Barta's rule for spinless fermions on a graph of six sites and twelve bonds

The bonds ⟨ij⟩ are 1–2, 1–3, 2–3, 2–4, 2–5, 2–6, 3–4, 3–5, 3–6, 4–5, 4–6, 5–6. N fermions have H = Σ [V nᵢnⱼ − t(cᵢ†cⱼ + cⱼ†cᵢ)]. Does Barta's rule, that E₀ ≥ min Hψ/ψ for positive ψ, apply to the lowest level E₀ of the sector named? Enclose that level.
  (a) N = 4; t = 1; V = −1; even under the site swap (2 3)(4 5) and odd under the site swap (2 3)
  (b) N = 4; t = 1; V = 1; odd under the site swap (2 3)(4 5) and even under the site swap (2 3)
  (c) N = 4; t = −1 on 1–2, 1–3 and 1 elsewhere; V = 3 on 2–3 and 2 elsewhere; odd under the site swap (2 3)(4 5) and even under the site swap (2 3)

Bounds are rounded outwards (lower ones down, upper ones up). Percentages come from the rounded numbers as printed.

(a) Label each site by its occupation, and order the creation operators by site. A symmetry relabels them, and reordering gives a sign. The amplitudes (with their weights) are ψ₁ on 111100 (2), ψ₂ on 110110 (2), ψ₃ on 110101 (4), ψ₄ on 011110 (1), ψ₅ on 011101 (2), ψ₆ on 010111 (2). Configurations unrelated to these vanish in this sector. The weight w counts the configurations that share an amplitude, up to a sign. H is symmetric for the squared norm Σ wψ², and ⟨H⟩ = Σ wψ(Hψ)/Σ wψ². Now
  (Hψ)₁ = −4ψ₁ + 2ψ₂ + 2ψ₃
  (Hψ)₂ = 2ψ₁ − 3ψ₂ − 2ψ₃ + ψ₄
  (Hψ)₃ = ψ₁ − ψ₂ − 2ψ₃ + ψ₅
  (Hψ)₄ = 2ψ₂ − 6ψ₄ − 2ψ₅ − 2ψ₆
  (Hψ)₅ = 2ψ₃ − ψ₄ − 5ψ₅ + 2ψ₆
  (Hψ)₆ = −ψ₄ + 2ψ₅ − 5ψ₆
The rule needs every off-diagonal element of H to be negative or zero. Around ψ₅ → ψ₄ → ψ₆ → ψ₅ the elements are −1, −2, 2. An odd number are positive, and changing the signs of amplitudes keeps the elements' product. So they cannot all be made negative, and the rule does not apply.

For an upper bound, ψ = (3, −4, −2, 10, 5, 0) has Hψ = (−24, 32, 16, −78, −39, 0) and ⟨H⟩ = (−144 − 256 − 128 − 780 − 390)/(18 + 32 + 16 + 100 + 50) = −283/36 ≤ −7.8611. Yet (1, 3, 1, 1, 1, 1) goes to (4, −8, −3, −4, −2, −4), from which the rule would give the false E₀ ≥ −4.

Making every off-diagonal element negative can only lower E₀, as replacing ψ by |ψ| shows, and then the rule holds. That matrix maps (3, 4, 2, 11, 7, 6) to (−24, −33, −18, −100, −62, −55), so E₀ ≥ −55/6 ≥ −9.1667. Completing squares keeps the signs:
  ⟨ψ|H + 8|ψ⟩ = 2(2ψ₁ + ψ₂ + ψ₃)² + (2/3)(−ψ₄ + 2ψ₅ + 3ψ₆)² + (1/3)(3ψ₂ + 2ψ₄ − ψ₅)² + (1/3)(ψ₂ + 4ψ₃ + 3ψ₅)² + (2/21)(7ψ₂ − 11ψ₃)² + (36/7)ψ₃² ≥ 0,
so E₀ ≥ −8.

Hence −8 ≤ E₀ ≤ −7.8611, a gap of 7.5% of the trial energy's depth below the best unsymmetrized configuration (at −6). Numerically (uncertified) E₀ ≈ −7.8649, so the lower bound has 97% of the slack.

(b) The amplitudes (with their weights) are ψ₁ on 110110 (2), ψ₂ on 110101 (4), ψ₃ on 100111 (1), ψ₄ on 010111 (2). Now
  (Hψ)₁ = 3ψ₁ − 2ψ₂ − ψ₃
  (Hψ)₂ = −ψ₁ + 4ψ₂ + ψ₃
  (Hψ)₃ = −2ψ₁ + 4ψ₂ + 3ψ₃ − 2ψ₄
  (Hψ)₄ = −ψ₃ + 5ψ₄
Around ψ₂ → ψ₁ → ψ₃ → ψ₂ the elements are −1, −1, 4, so again the rule does not apply.

For an upper bound, ψ = (1, −1, 4, 1) has Hψ = (1, −1, 4, 1) and ⟨H⟩ = (2 + 4 + 16 + 2)/(2 + 4 + 16 + 2) = 1. Yet (3, 1, 3, 1) goes to (4, 4, 5, 2), from which the rule would give the false E₀ ≥ 4/3.

With its off-diagonal elements made negative, H maps (3, 2, 5, 1) to (0, 0, −1, 0), so E₀ ≥ −1/5 = −0.2. Better,
  ⟨ψ|H − 1|ψ⟩ = (1/2)(−ψ₃ + 4ψ₄)² + (2ψ₁ − 2ψ₂ − ψ₃)² + (1/2)(4ψ₂ + ψ₃)² ≥ 0,
so E₀ ≥ 1. The bounds meet, so E₀ = 1.

(c) Now
  (Hψ)₁ = 7ψ₁ − 2ψ₂ − ψ₃
  (Hψ)₂ = −ψ₁ + 8ψ₂ + ψ₃
  (Hψ)₃ = −2ψ₁ + 4ψ₂ + 6ψ₃ + 2ψ₄
  (Hψ)₄ = ψ₃ + 11ψ₄
Around ψ₂ → ψ₁ → ψ₃ → ψ₂ the elements are −1, −1, 4, so again the rule does not apply.

For an upper bound, ψ = (2, −2, 9, −1) has Hψ = (9, −9, 40, −2) and ⟨H⟩ = (36 + 72 + 360 + 4)/(8 + 16 + 81 + 2) = 472/107 ≤ 4.4113. Yet (3, 1, 1, 1) goes to (18, 6, 6, 12), from which the rule would give the false E₀ ≥ 6.

With its off-diagonal elements made negative, H maps (3, 2, 6, 1) to (11, 7, 20, 5), so E₀ ≥ 10/3 ≥ 3.3333. Better,
  ⟨ψ|H − 21/5|ψ⟩ = (1/85)(5ψ₃ + 34ψ₄)² + (1/35)(14ψ₁ − 10ψ₂ − 5ψ₃)² + (3/140)(24ψ₂ + 5ψ₃)² + (87/340)ψ₃² ≥ 0,
so E₀ ≥ 21/5.

Hence 4.2 ≤ E₀ ≤ 4.4113, a gap of 13% of the trial energy's depth below the best unsymmetrized configuration (at 6). Numerically E₀ ≈ 4.3944, so the lower bound has 92% of the slack.